The lowest P° level of four bosons on a centre of charge 17, from its neighbours in Z

Four identical spinless bosons of unit mass and charge −1 move around a fixed charge Z = 17. In the continuum and in atomic units, H = Σᵢ(pᵢ²/2 − 17/rᵢ) + Σᵢ<ⱼ 1/rᵢⱼ. The sector P° has L = 1 and odd parity, with multiplets at E₁ ≤ E₂ ≤ …. Separate calculations give lower bounds on E₁ for two other values of the attracting charge Z, and for each a trial state with kinetic energy at most T, ⟨Σ1/rᵢ⟩ at least A and repulsion at most B:
Z | E₁ ≥ | T | A | B
10 | −138.0623 | 138.0615 | 29.8493 | 22.3704
18 | −480.8425 | 480.8409 | 55.8464 | 43.5542
What do these prove about E₁ at Z = 17, with no new integrals?

Bounds are rounded outwards (lower ones down, upper ones up), with square roots rounded up and E₁/Z² down. Gaps come from the printed bounds.

E₁ is a minimum over states, so each row gives an upper bound T − 17A + B. Shrinking all lengths by s makes that s²T − s(17A − B), whose least value is −(17A − B)²/(4T).
From Z = 10: 17A − B = 485.0677, so E₁ ≤ −347.0062 as it stands, and E₁ ≤ −426.0613 at s ≈ 1.7567.
From Z = 18: 17A − B = 905.8346, so E₁ ≤ −424.9937 as it stands, and E₁ ≤ −426.6152 at s ≈ 0.9419.

Without repulsion the sector begins with 1s³2p at −469.625, so E₁ ≥ −(13/8)Z² ≥ −469.625. Gaps below are measured from −426.6152, relative to the 43.0098 between these two.

1. In lengths 1/Z, H/Z² has a unit attracting charge and a positive repulsion of strength 1/Z. So E₁/Z² can only rise as Z falls, and E₁ ≥ (17/18)² × (−480.8425) ≥ −428.8997, a gap of 5.3%.
2. A minimum of linear functions of Z is concave, and lies above its chords. As 17 = (1/8)·10 + (7/8)·18, E₁ ≥ (1/8)(−138.0623) + (7/8)(−480.8425) ≥ −437.9950, a gap of 26%. Even −(13/8)Z² alone would lose (13/8) × 7 × 1 = 11.4 to this chord, against the 11.4 lost here.
3. Likewise E₁/Z² is concave in 1/Z. As 1/17 = (5/68)/10 + (63/68)/18, E₁ ≥ 289[(5/68)(−1.3806230) + (63/68)(−1.4840818)] ≥ −426.7012, a gap of 0.20%.
4. By the dilation above, √(−E₁) is a maximum of the linear functions (ZA − B)/(2√T), so it's convex in Z. Then √(−E₁) ≤ (1/8) × 11.749992 + (7/8) × 21.928122, and E₁ ≥ −426.6644, a gap of 0.11%.
5. Its slope never exceeds the limit √(13/8), so Z = 10 alone gives √(−E₁) ≤ 11.749992 + 7 × 1.274755, and E₁ ≥ −427.3844, a gap of 1.8%.

Thus −426.6644 ≤ E₁ ≤ −426.6152, by step 4. Uncertified, an interpolation of separate variational energies at Z = 4, 6, 10 and 18 gives E₁ ≈ −426.6195, and step 4 with those energies as inputs gives −426.6629. So of the gap of 0.0492, about 0.0043 is in the borrowed trial state, 0.0434 in the chord and 0.0015 in the given lower bounds.